Is (t, t, p̄) bound?

With rounded mass ratios and Coulomb forces alone, (t, t, p̄) has masses 3, 3 and 1 and charges 1, 1 and −1. In the 3D continuum (ħ = 1),
H = p₁²/6 + p₂²/6 + p₃²/2 + 1/r₁₂ − 1/r₁₃ − 1/r₂₃.
E is the bottom of the spectrum at zero total momentum, with no exchange symmetry imposed.

Final and intermediate bounds are rounded outwards (lower ones down, upper ones up), with their coefficients rounded in the safe direction and the limit on ε down. Percentages come from the printed numbers.

1. The threshold. The atom 13 has reduced mass 3/4 and energy −3/8, so binding means E < −3/8.

2. One exponential. Any state's mean energy bounds E from above. Put r₁₂ = x + y, r₁₃ = x + z, r₂₃ = y + z, with volume r₁₂r₁₃r₂₃ dx dy dz. For the weight exp(−αx − βy − γz), let Π = αβγ. In units of 1/Π³, the overlap (the integral of 1) is 2(α + β + γ)(αβ + αγ + βγ) − 4Π, and the integral of 1/r₁₂ is 2α²β² + (α + β + γ)Π. By parts, ψ = e^(−F) has ⟨p²⟩ = ⟨∇²F⟩/2. Between two exponentials with exponents a, b and a′, b′ at a particle, its p² gives (a + b)(a′ + b′) − (ab′ + a′b)(1 − cos θ), with θ the angle there, and the integral of 1 − cos θ₁ is 4α²(β + γ). Take ψ = exp(−r₁₃/2 − 13r₂₃/2).
ψ² has (α, β, γ) = (1, 13, 14), Π = 182 and overlap 2·28·209 − 4·182 = 10976. 1/r₁₂ gives 2·13² + 5096 = 5434, 1/r₁₃ gives 2·14² + 5096 = 5488 and 1/r₂₃ gives 2·182² + 5096 = 71344.
Then p₁² gives (1/2)·5488 = 2744, p₂² gives (13/2)·71344 = 463736 and p₃² gives (1/2)·5488 + (13/2)·71344 = 466480. The kinetic energy is (1/6)·2744 + (1/6)·463736 + (1/2)·466480 = 932960/3 and the net attraction is −5434 + 5488 + 71344 = 71398.
Multiplying the exponents by λ gives ⟨H⟩ ≤ 28.3334λ² − 6.50491λ. At λ ≈ 0.1148, E ≤ −6.50491²/(4·28.3334) ≤ −0.37335. That is 0.44% above −3/8.

3. Two exponentials. Take ψ = φ + χ, with φ = exp(−r₁₂ − 14r₁₃ − 3r₂₃) and χ = exp(−r₁₂ − 3r₁₃ − 14r₂₃).
φ² has (α, β, γ) = (30, 8, 34), Π = 8160 and overlap 2·72·1532 − 4·8160 = 187968. 1/r₁₂ gives 2·240² + 587520 = 702720, 1/r₁₃ gives 2·1020² + 587520 = 2668320 and 1/r₂₃ gives 2·272² + 587520 = 735488.
Then p₁² gives 702720 + 14·2668320 = 38059200, p₂² gives 702720 + 3·735488 = 2909184 and p₃² gives 14·2668320 + 3·735488 = 39562944. The kinetic energy is (1/6)·38059200 + (1/6)·2909184 + (1/2)·39562944 = 26609536 and the net attraction is −702720 + 2668320 + 735488 = 2701088.
φχ has (α, β, γ) = (19, 19, 34), Π = 12274 and overlap 2·72·1653 − 4·12274 = 188936. 1/r₁₂ gives 2·361² + 883728 = 1144370, 1/r₁₃ gives 2·646² + 883728 = 1718360 and 1/r₂₃ gives 2·646² + 883728 = 1718360. The three 1 − cos θ give 76532, 76532 and 175712.
Then p₁² gives 60·188936 − 17·76532 = 10035116, p₂² gives 60·188936 − 17·76532 = 10035116 and p₃² gives 289·188936 − 205·175712 = 18581544. The kinetic energy is (1/6)·10035116 + (1/6)·10035116 + (1/2)·18581544 = 37907432/3 and the net attraction is −1144370 + 1718360 + 1718360 = 2292350.
χ² mirrors φ², so φχ counts with the relative weight (240/361)³ ≈ 0.2938408. The sums are about 243485 for the norm, 30322500 for the kinetic energy and 3374670 for the attraction.
Multiplying the exponents by λ gives ⟨H⟩ ≤ 124.536λ² − 13.8598λ. At λ ≈ 0.05565, E ≤ −13.8598²/(4·124.536) ≤ −0.38561.

Result: E ≤ −0.38561. The system is bound by at least 0.38561 − 3/8 = 0.01061, or about 2.8% of the atom's binding energy, which step 2's state missed. A large basis gives −0.40025 (uncertified), so the proof finds about 42% of the binding.
Step 3's state has ⟨1/r₁₂⟩ ≤ 0.238, ⟨1/r₁₃⟩ ≈ 0.504 and ⟨1/r₂₃⟩ ≈ 0.504. So it stays below −3/8 while the coefficient of 1/r₁₂ is under 1 + 0.01061/0.238 ≥ 1.044. Its symmetry also makes ⟨H⟩ the same for the inverse masses 1/3 ± ε, whose threshold is −(1/2)/(4/3 − ε). Since 4/3 − (1/2)/0.38561 > 0.036, those bind for all ε ≤ 0.036.